Ground-state conditions on ⟨X⟩ for the transverse-field Ising ferromagnet on a modulated body-centred cubic lattice, J = (−0.2, −0.3, −1), h = 2

Spins 1/2 with Pauli matrices X, Y, Z sit on an infinite body-centred cubic lattice with a periodic pattern of couplings. Its 3D cell has two sites (A1, A2), and A2(1,1,0) is A2 shifted by (1,1,0) cells. Each cell's eight bonds form three symmetry classes:
class 1, J₁ = −0.2: A1–A2, A1–A2(1,1,0) (making chains)
class 2, J₂ = −0.3: A1–A2(0,0,1), A1–A2(1,1,1) (making chains)
class 3, J₃ = −1: A1–A1(1,0,0), A1–A1(0,1,0), A2–A2(1,0,0), A2–A2(0,1,0) (making sheets)
H = Σ J ZᵢZⱼ − h Σ Xᵢ counts each bond once, with h = 2. Bound x, the mean of ⟨X⟩ over the sites, from both sides, for every periodic state that has the least energy per site, e.

Bounds and ranges are rounded outwards (lower ends down, upper ends up). Widths and percentages come from the printed numbers.

Let z₁, z₂, z₃ be the means of ⟨ZZ⟩ over each class and x that of ⟨X⟩ over the sites. Then e = −0.2 z₁ − 0.3 z₂ − 2z₃ − 2x. A ground state is stationary, ⟨[H, O]⟩ = 0 for any local O. It is also stable, ⟨P†[H, P]⟩ ≥ 0, as no local operator P can lower its energy (Bratteli–Kishimoto–Robinson). Both conditions are linear in the state, so they survive averaging over symmetries.

Call A1 site 0 and its neighbours A2, A2(1,1,0), A2(0,0,1), A2(1,1,1), A1(1,0,0), A1(−1,0,0), A1(0,1,0), A1(0,−1,0) sites 1 to 8. Then
  [H, Z₀]/2i = 2Y₀
  [H, Y₀]/2i = −2Z₀ + 0.2 X₀Z₁ + 0.2 X₀Z₂ + 0.3 X₀Z₃ + 0.3 X₀Z₄ + X₀Z₅ + X₀Z₆ + X₀Z₇ + X₀Z₈
For P = aZ₀ + ibY₀, stability reads a²(2x) + 2ab(2) + b²(2x + 0.4 z₁ + 0.6 z₂ + 4z₃) ≥ 0 for all real a and b. So x > 0 and, since |⟨ZZ⟩| ≤ 1, the determinant gives 2x² + 5x ≥ 2. That alone proves x ≥ 0.350.
Stationarity of Y₀Z₁, with equivalent strings merged, is
  0.2 x + 2⟨Y₀Y₁⟩ − 2z₁ + 0.2 ⟨X₀Z₁Z₂⟩ + 0.3 ⟨X₀Z₁Z₃⟩ + 0.3 ⟨X₀Z₁Z₄⟩ + 2⟨X₀Z₁Z₅⟩ + 2⟨X₀Z₁Z₆⟩ = 0.

Any state bounds e from above. These repeat a unit along the given cell vectors, perhaps with commuting or disjoint gates on top, so that interval arithmetic can evaluate them on the infinite lattice.
optimized unit | repeated by | e ≤
two unentangled spins | (1,0,0) (0,1,0) (0,0,1) | −2.9 + 10⁻⁶
two spins with 8 commuting gates exp(−iθSᶻSᶻ), one a bond, in local axes | (1,0,0) (0,1,0) (0,0,1) | −2.9033
two 12-site clusters | (2,1,−1) (2,−1,1) (1,2,1) | −2.9022
two 11-site clusters joined by four 4-site and two 3-site gates | (3,1,0) (1,2,1) (0,2,−1) | −2.9031

The matrix ⟨P†Q⟩ over any list of operators is positive semidefinite in every state. A ground state averaged over symmetries keeps its energy, so entries can be equated under translations and 8 point operations, and many vanish or coincide by spin symmetries and time reversal. Optimizing over the remaining entries, or moments, is a semidefinite program, whose dual certificate is verified in interval arithmetic. The list is centred on A1, with 1 included, and reach is the sum of an operator's sites' distances from the centre, in bonds. This positivity uses X, Y, Z to reach 2 (105); H's own bond strings to reach 1 (8); other Pauli strings on bonds to reach 1 (64). Stability uses X, Y, Z to reach 1 (27); bond strings to reach 1 (72). The equations come from those short products O of two listed operators whose commutator needs no new moment. Each row minimizes and maximizes x, and also e where no trial energy is assumed.
row | constraints | moments | equations | x | width, of the possible 2 | e | seconds for x
1 | positivity, and e at most the unentangled state's | 528 | 0 | 0.349 to 0.484 | 6.8% | ≥ −2.9102 | 0.6
2 | positivity, and e at most the best trial state's | 528 | 0 | 0.361 to 0.472 | 5.6% | ≥ −2.9102 | 0.6
3 | positivity and stationarity, with no trial state | 528 | 14 | −0.911 to 0.911 | 91% | −2.9101 to 2.9101 | 0.5
4 | row 3, and stability for P on one site | 528 | 14 | 0.399 to 0.911 | 26% | −2.9101 to −2.0118 | 0.6
5 | row 3, and stability for sums of one-site operators | 528 | 14 | 0.400 to 0.905 | 25% | −2.9101 to −2.1353 | 0.6
6 | row 5, with bond strings in those sums | 1092 | 65 | 0.406 to 0.902 | 25% | −2.9081 to −2.2041 | 2
7 | row 6 without stationarity | 1092 | 0 | 0.406 to 0.909 | 25% | −2.9084 to −2.1895 | 2
8 | row 6, and e at most the best trial state's | 1092 | 65 | 0.406 to 0.424 | 0.90% | ≥ −2.9081 | 3
9 | row 8 with longer lists | 2404 | 82 | 0.406 to 0.418 | 0.60% | ≥ −2.9062 | 16

Row 9 takes X, Y, Z to reach 3 (273); H's own bond strings to reach 3 (64) for positivity. The trial energy alone (row 2) leaves a window of 0.111, stability and stationarity alone (row 6) leave 0.496, and together (row 8) they leave 0.018. With no wavefunction at all, the conditions prove e ≤ −2.2041, which is weaker than even the unentangled state.

The rows' certificates aren't printed. Row 9 gives the best lower bound on e, and a trial state the best upper one. So −2.9062 ≤ e ≤ −2.9033, which is 0.0033 to 0.0062 below the unentangled state's −2.9. Quantum Monte Carlo on 1200 sites at temperature 1/10 gives an uncertified −2.9042 ± 0.0007.
The result is 0.406 ≤ x ≤ 0.418, from row 9. The unentangled state has 0.400, which is ruled out, and the best trial state has 0.407. Row 8 also bounds other symmetry-averaged means:
mean | proved range
z₁ | 0.796 to 0.835
z₂ | 0.806 to 0.835
z₃ | 0.823 to 0.838
ZZ on A1–A2(1,0,0) (2 steps apart) | 0.795 to 0.836
ZZ on A1–A1(1,1,0) (2 steps apart) | 0.815 to 0.836
ZZ on A1–A1(1,0,1) (3 steps apart) | 0.780 to 0.839

At other fields, row 6 needs no trial state to give:
h | x | e | width of e's range, relative to its lower end
0.5 | 0.100 to 0.737 | −2.5251 to −0.7444 | 71%
1 | 0.200 to 0.814 | −2.6006 to −1.2458 | 52%
1.5 | 0.302 to 0.866 | −2.7277 to −1.7282 | 37%
2.5 | 0.512 to 0.927 | −3.1430 to −2.6802 | 15%
3 | 0.620 to 0.945 | −3.4342 to −3.1591 | 8.0%
4 | 0.832 to 0.966 | −4.1892 to −4.1268 | 1.5%